Counting the levels of a sum of inverse powers

In the continuum in three dimensions, H = −∇² + V(r) (ħ = 1, mass ½), with V(r) = −4/√r + 0.5/r. For E = −0.7, −0.8 and −1.1, limit the number N(ℓ) of levels below E with angular momentum ℓ, and the total Σ(2ℓ + 1)N(ℓ).

Limits and their constants are rounded outwards to the digits shown (lower ones down, upper ones up), before being turned into whole counts. The tables' limits and the percentages come from the printed numbers.

In t = ln r, N(ℓ) counts the levels of −d²/dt² − q below −λ², where λ = ℓ + ½ and q = r²(E − V). At E = −0.7, q = −0.5r + 4r^(3/2) − 0.7r², which peaks at r ≈ 18 and vanishes at 0.0163 and 31.2. As q ≤ 69.72 ≤ 8.5², only ℓ ≤ 7 can count (Hardy). Each nodal interval needs its own share of ∫q₊^p dt, where q₊ = max(q, 0) (Bargmann for p = 1, otherwise Glaser–Martin–Grosse–Thirring):
∫q₊ dt ≈ 108.43, times 1/2, gives N ≤ 54.22/λ
∫q₊² dt ≈ 5136.2, times 3/16, gives N ≤ 963.1/λ³
∫q₊⁴ dt ≈ 1.7282×10⁷, times 945/8192, gives N ≤ 1994000/λ⁷
Solvable wells in t, with y ∝ r^b, give both limits. Morse's c + A(2y − y²) has ⌈(√A − √(λ² − c))/|b| − ½⌉ levels. Pöschl and Teller's c + Ay/(1 + y)² has ⌈(√(A + b²/4) − 2√(λ² − c))/b − ½⌉ levels. A negative count means none. Interval arithmetic proves:
(a) Aimed at ℓ = 0, y = (r/18)^(5/4) allows q ≥ −1.44 + 68(2y − y²), so N ≥ ⌈6.096 − 4√(λ² + 1.44)/5⌉.
(b) Aimed at ℓ = 5, y = (r/15)³ allows q ≤ 16.23 + 256y/(1 + y)², so N ≤ ⌈4.857 − 2√(λ² − 16.23)/3⌉ for λ² > 16.23.
(c) Aimed at ℓ = 0, y = r/18 allows q ≤ 71(2y − y²), so N ≤ ⌈7.927 − λ⌉.
The table has the three integral limits that depend on λ, which are to be rounded down, and the lettered ones, which are to be rounded up. Then come the range that all the limits prove, and the true N from a validated node count.
ℓ | p=1 | p=2 | p=4 | (a) | (b) | (c) | proved | N
0 | 108.5 | 7710 | 256000000 | 5.05 | none | 7.43 | 6–8 | 6
1 | 36.2 | 286 | 117000 | 4.55 | none | 6.43 | 5–7 | 5
2 | 21.7 | 61.7 | 3270 | 3.87 | none | 5.43 | 4–6 | 5
3 | 15.5 | 22.5 | 310 | 3.13 | none | 4.43 | 4–5 | 4
4 | 12.1 | 10.6 | 53.4 | 2.37 | 3.53 | 3.43 | 3–4 | 3
5 | 9.86 | 5.79 | 13.1 | 1.59 | 2.37 | 2.43 | 2–3 | 2
6 | 8.35 | 3.51 | 4.07 | 0.80 | 1.46 | 1.43 | 1–2 | 1
7 | 7.23 | 2.29 | 1.50 | 0.01 | 0.64 | 0.43 | 1 | 1
The total, 151, is bracketed by 6 + 15 + 20 + 28 + 27 + 22 + 13 + 15 = 146 and 8 + 21 + 30 + 35 + 36 + 33 + 26 + 15 = 204. For ℓ ≤ 7, Bargmann alone allows 842, and all the integrals 625. Numerically, as λ rises from ½, N drops at λ ≈ 1.18, 2.57, 3.91, 5.20, 6.48 and 7.73. These have Σλ ≈ 27.07 and Σλ³ ≈ 953.0, which are 50% and 99% of their Lieb–Thirring limits, 54.22 and 963.1.

At E = −0.8, q = −0.5r + 4r^(3/2) − 0.8r², which peaks at r ≈ 13 and vanishes at 0.0165 and 23.7. As q ≤ 45.87 ≤ 7.5², only ℓ ≤ 6 can count. The integrals are about 71.151, 2218.4 and 3230850, so N ≤ 35.58/λ, 416.0/λ³ and 372700/λ⁷.
(a) Aimed at ℓ = 0, y = (r/13)^(5/4) allows q ≥ −0.8 + 43(2y − y²), so N ≥ ⌈4.745 − 4√(λ² + 0.8)/5⌉.
(b) Aimed at ℓ = 4, y = (r/12)³ allows q ≤ 13.18 + 144y/(1 + y)², so N ≤ ⌈3.532 − 2√(λ² − 13.18)/3⌉ for λ² > 13.18.
(c) Aimed at ℓ = 0, y = r/13 allows q ≤ 0.03 + 46(2y − y²), so N ≤ ⌈6.283 − √(λ² − 0.03)⌉.
ℓ | p=1 | p=2 | p=4 | (a) | (b) | (c) | proved | N
0 | 71.2 | 3330 | 47800000 | 3.92 | none | 5.82 | 4–6 | 5
1 | 23.8 | 124 | 21900 | 3.34 | none | 4.80 | 4–5 | 4
2 | 14.3 | 26.7 | 611 | 2.62 | none | 3.79 | 3–4 | 3
3 | 10.2 | 9.71 | 57.93 | 1.85 | none | 2.79 | 2–3 | 3
4 | 7.91 | 4.57 | 9.98 | 1.07 | 1.76 | 1.79 | 2 | 2
5 | 6.47 | 2.51 | 2.45 | 0.28 | 0.78 | 0.79 | 1 | 1
6 | 5.48 | 1.52 | 0.77 | −0.51 | −0.06 | −0.21 | 0 | 0
The total, 82, is bracketed by 4 + 12 + 15 + 14 + 18 + 11 = 74 and 6 + 15 + 20 + 21 + 18 + 11 = 91.

At E = −1.1, q = −0.5r + 4r^(3/2) − 1.1r², which peaks at r ≈ 7.0 and vanishes at 0.0168 and 12.3. As q ≤ 16.69 ≤ 4.5², only ℓ ≤ 3 can count. The integrals are about 25.677, 291.71 and 56243, so N ≤ 12.84/λ, 54.70/λ³ and 6488/λ⁷.
(a) Aimed at ℓ = 0, y = (r/7)^(5/4) allows q ≥ −0.48 + 17(2y − y²), so N ≥ ⌈2.798 − 4√(λ² + 0.48)/5⌉.
(b) Aimed at ℓ = 0, y = r/7 allows q ≤ 17(2y − y²), so N ≤ ⌈3.624 − λ⌉.
ℓ | p=1 | p=2 | p=4 | (a) | (b) | proved | N
0 | 25.7 | 438 | 831000 | 2.11 | 3.13 | 3–4 | 3
1 | 8.56 | 16.3 | 380 | 1.47 | 2.13 | 2–3 | 2
2 | 5.14 | 3.51 | 10.7 | 0.72 | 1.13 | 1–2 | 1
3 | 3.67 | 1.28 | 1.01 | −0.06 | 0.13 | 0–1 | 0
The total, 14, is bracketed by 3 + 6 + 5 = 14 and 4 + 9 + 10 + 7 = 30.